A particle in a wavy disc with the harmonics 1, 2 and 6

A hard wall follows (ρ cos t, ρ sin t), with ρ = 1 + 0.15 cos t + 0.15 cos 2t − 0.05 cos 6t. Bound the lowest eigenvalue λ of the continuum −∇² inside.

Bounds, including those on the sums u and v, are rounded outwards (lower ones down, upper ones up). Percentages come from the printed bounds.

The area is 1.02375π, so Faber–Krahn gives λ ≥ 5.649. In polar coordinates, these two sums solve −∇²ψ = k²ψ exactly, for k = 2.38 and 2.5:

u = J₀(2.38r) + 0.33 J₁(2.38r) cos θ + 0.47 J₂(2.38r) cos 2θ − 0.05 J₃(2.38r) cos 3θ + 0.11 J₄(2.38r) cos 4θ + 1.5 J₅(2.38r) cos 5θ − 23 J₆(2.38r) cos 6θ + 51 J₇(2.38r) cos 7θ
v = J₀(2.5r) + 0.4 J₁(2.5r) cos θ + 0.48 J₂(2.5r) cos 2θ − 0.09 J₃(2.5r) cos 3θ + 0.41 J₄(2.5r) cos 4θ + 0.11 J₅(2.5r) cos 5θ − 14 J₆(2.5r) cos 6θ + 31 J₇(2.5r) cos 7θ

Along the part of the wall that symmetry doesn't repeat, with each term rounded to three decimals and left out if that gives zero:

t | r | u on the wall | v on the wall
0° | 1.250 | −0.251 + 0.115 + 0.228 − 0.015 + 0.014 + 0.062 − 0.251 + 0.123 = 0.025 | −0.299 + 0.116 + 0.233 − 0.030 + 0.061 + 0.006 − 0.198 + 0.103 = −0.008
15° | 1.275 | −0.271 + 0.104 + 0.198 − 0.011 + 0.008 + 0.018 − 0.036 = 0.010 | −0.317 + 0.103 + 0.201 − 0.022 + 0.032 + 0.002 − 0.030 = −0.031
30° | 1.255 | −0.255 + 0.098 + 0.114 − 0.007 − 0.055 + 0.256 − 0.109 = 0.042 | −0.303 + 0.099 + 0.117 − 0.031 − 0.005 + 0.202 − 0.091 = −0.012
45° | 1.106 | −0.112 + 0.108 + 0.009 − 0.010 − 0.026 + 0.039 = 0.008 | −0.171 + 0.119 + 0.017 − 0.042 − 0.002 + 0.033 = −0.046
60° | 0.950 | 0.077 + 0.090 − 0.096 + 0.009 − 0.003 + 0.009 − 0.055 + 0.010 = 0.041 | 0.016 + 0.105 − 0.102 + 0.017 − 0.013 + 0.001 − 0.044 + 0.009 = −0.011
75° | 0.909 | 0.131 + 0.048 − 0.158 + 0.006 + 0.002 + 0.015 − 0.015 = 0.029 | 0.071 + 0.056 − 0.170 + 0.011 + 0.011 + 0.001 − 0.012 = −0.032
90° | 0.900 | 0.143 − 0.180 + 0.005 + 0.041 = 0.009 | 0.083 − 0.194 + 0.021 + 0.033 = −0.057
105° | 0.831 | 0.236 − 0.049 − 0.142 − 0.004 + 0.002 − 0.010 + 0.008 = 0.041 | 0.179 − 0.059 − 0.154 − 0.009 + 0.008 − 0.001 + 0.007 = −0.029
120° | 0.800 | 0.279 − 0.096 − 0.078 − 0.006 − 0.002 − 0.004 − 0.021 − 0.003 = 0.069 | 0.224 − 0.115 − 0.085 − 0.012 − 0.007 − 0.017 − 0.003 = −0.015
135° | 0.894 | 0.151 − 0.132 − 0.005 − 0.005 + 0.010 − 0.010 = 0.009 | 0.091 − 0.156 − 0.011 − 0.021 + 0.001 − 0.008 = −0.104
150° | 0.995 | 0.019 − 0.151 + 0.100 − 0.003 + 0.020 + 0.072 + 0.024 = 0.081 | −0.042 − 0.173 + 0.107 − 0.015 + 0.002 + 0.058 + 0.020 = −0.043
165° | 0.985 | 0.032 − 0.169 + 0.172 + 0.007 + 0.003 − 0.006 + 0.007 = 0.046 | −0.030 − 0.196 + 0.183 + 0.013 + 0.014 − 0.001 + 0.006 = −0.011
180° | 0.950 | 0.077 − 0.180 + 0.191 + 0.009 + 0.006 − 0.019 − 0.055 − 0.020 = 0.009 | 0.016 − 0.210 + 0.205 + 0.017 + 0.025 − 0.002 − 0.044 − 0.017 = −0.010

A fine grid with a bound on the second derivative proves u ≥ 0.0065 and v ≤ −0.0053 on the whole wall. As v(0) = 1, a nodal domain of v lies inside, so λ ≤ 2.5² = 6.25. If u were negative somewhere inside, that nodal domain would have the level 2.38², and so by Faber–Krahn an area of at least 1.020π. For r ≤ 0.1, |Jₘ(x)| ≤ (x/2)ᵐ/m! gives u ≥ J₀(0.238) − 0.043 > 0. The remaining area 1.01375π is too small. So u is positive, and by Barta λ ≥ 2.38² = 5.6644. Linear programs for the coefficients, which must leave a margin for the gaps in the grid, give:

highest order | lower | upper | gap/upper | time
0 | 3.52 | 9.13 | 61% | 0.2 s
1 | 4.37 | 7.82 | 44% | 0.4 s
2 | 5.32 | 6.56 | 19% | 0.4 s
4 | 5.37 | 6.43 | 16% | 0.5 s
7 | 5.73 | 6.18 | 7.3% | 0.8 s
11 | 5.89 | 6.03 | 2.3% | 1.1 s
17 | 5.913 | 6.000 | 1.5% | 1.4 s

The best lower bound, 5.913, beats Faber–Krahn by 4.7%.